Hydrogen in a lens-shaped cavity and an electric field

Hard paraboloids keep an electron to r + z < 3 and r − z < 4, with H = −½∇² − 1/r − z, in atomic units. Enclose E, the lowest level with L_z = 1, in the 3D continuum.

Bounds are rounded outwards (lower ones down, upper ones up), as are the least and greatest ratios before they are added. Gaps come from the printed numbers.

The cavity runs from z = −2 to 1.5, so the free atom gives E ≥ −0.125 − 1.5.

With ξ = r + z, η = r − z and ψ = (x + iy) f(ξ)g(η), r(H − ε)ψ/ψ = α(ξ) + β(η) − 1, where
  αf = −ξf″ − 2f′ + (−0.25ξ² − ½εξ)f,
  βg = −ηg″ − 2g′ + (0.25η² − ½εη)g.
For positive f and g that vanish at the wall, min α + min β ≥ 1 proves E ≥ ε, and max α + max β ≤ 1 proves E ≤ ε, since (H − ε)ψ/ψ then has one sign (Barta). Put ξ = 3t in f and η = 4t in g, with derivatives in t from now on. When a quotient's numerator and denominator are expanded in t^j(1 − t)^(n − j), it is a weighted mean of the ratios of their coefficients.

At ε = 0.9:
  12αf = −4t f″ − 8f′ − (16.2t + 27t²)f, and a finite α needs f″(1) = −2f′(1),
  f = (1 − t)(3 + 2t − 3t³ + t⁴) = 3 − t − 2t² − 3t³ + 4t⁴ − t⁵,
  α = (8 + 7.4t + 86.6t² − 174t³ + 48.6t⁴ + 64.8t⁵ − 27t⁶)/[12(3 + 2t − 3t³ + t⁴)],
  with ratios 8/36 ≈ 0.2222, 55.4/240 ≈ 0.2308, 243.6/660 ≈ 0.3691, 406.4/924 ≈ 0.4398, 240.2/684 ≈ 0.3512, 71.4/252 ≈ 0.2833, 14.4/36 ≈ 0.4000.
  βg = −0.25t g″ − 0.5g′ − (1.8t − 4t²)g, and a finite β needs g″(1) = −2g′(1),
  g = (1 − t)(7 − 6t − 3t² + 6t³ − 2t⁴) = 7 − 13t + 3t² + 9t³ − 8t⁴ + 2t⁵,
  β = (6.5 − 10.6t + 13.8t² − 3.6t³ − 22.8t⁴ + 27.6t⁵ − 8t⁶)/(7 − 6t − 3t² + 6t³ − 2t⁴),
  with ratios 6.5/7 ≈ 0.9286, 28.4/36 ≈ 0.7889, 58.3/72 ≈ 0.8097, 75.6/74 ≈ 1.0216, 40.7/43 ≈ 0.9465, 12.4/14 ≈ 0.8857, 2.9/2 ≈ 1.4500.
Since 0.222 + 0.788 > 1, E ≥ 0.9.

At ε = 1.2:
  3αf = −t f″ − 2f′ − (5.4t + 6.75t²)f,
  f = (1 − t)(3 + 2t − 3t³ + t⁴) = 3 − t − 2t² − 3t³ + 4t⁴ − t⁵,
  α = (2 − 2.2t + 18.95t² − 43.5t³ + 16.2t⁴ + 14.85t⁵ − 6.75t⁶)/[3(3 + 2t − 3t³ + t⁴)],
  with ratios 2/9 ≈ 0.222, 9.8/60 ≈ 0.163, 37.95/165 ≈ 0.230, 50.3/231 ≈ 0.218, 7.4/171 ≈ 0.043, −6.45/63 ≈ −0.102, −0.45/9 ≈ −0.050.
  βg = −0.25t g″ − 0.5g′ − (2.4t − 4t²)g,
  g = (1 − t)(9 − 4t − 11t² + 14t³ − 6t⁴ + t⁵) = 9 − 13t − 7t² + 25t³ − 20t⁴ + 7t⁵ − t⁶,
  β = (6.5 − 4.6t − 12.4t² + 52.4t³ − 88.1t⁴ + 70.4t⁵ − 26.4t⁶ + 4t⁷)/(9 − 4t − 11t² + 14t³ − 6t⁴ + t⁵),
  with ratios 6.5/9 ≈ 0.722, 40.9/59 ≈ 0.693, 96.5/154 ≈ 0.627, 148.9/214 ≈ 0.696, 133/175 ≈ 0.760, 64/86 ≈ 0.744, 15.6/24 ≈ 0.650, 1.8/3 ≈ 0.600.
Since 0.23 + 0.76 < 1, E ≤ 1.2.

Polynomials fitted to flatten α and β do better, and are checked exactly. Numerical solutions guide the fits and each ε. The ranges are taken at ε ≈ E, and gaps are relative to the rise 1.20 above the free level. Degree 2 gave no enclosure.
degree | range of α | range of β | lower | upper | relative gap | seconds
3 | 0.34 | 0.41 | 0.7 | 1.9 | 1.0 | 0.2
4 | 0.27 | 0.30 | 0.86 | 1.35 | 0.41 | 0.1
6 | 0.0028 | 0.0080 | 1.0673 | 1.0762 | 0.0074 | 0.1
8 | 1.1e-4 | 4.1e-4 | 1.07159 | 1.07203 | 3.7e-4 | 0.2
11 | 1.0e-7 | 1.2e-6 | 1.0718032 | 1.0718044 | 1.0e-6 | 0.2
15 | 1.8e-11 | 1.3e-10 | 1.07180382140 | 1.07180382154 | 1.2e-10 | 0.3
α and β approach the separation constants 0.2272 and 0.7728 (uncertified).

Varying the coefficient of z:
coefficient of z | lower | upper
1 | 0.51048 | 0.51049
0 | 0.91445 | 0.91446
−1 | 1.07180 | 1.07181
−2 | 0.99893 | 0.99894
E is concave in that coefficient, so at −1 the chords give −0.16 ≤ ⟨z⟩ ≤ 0.08.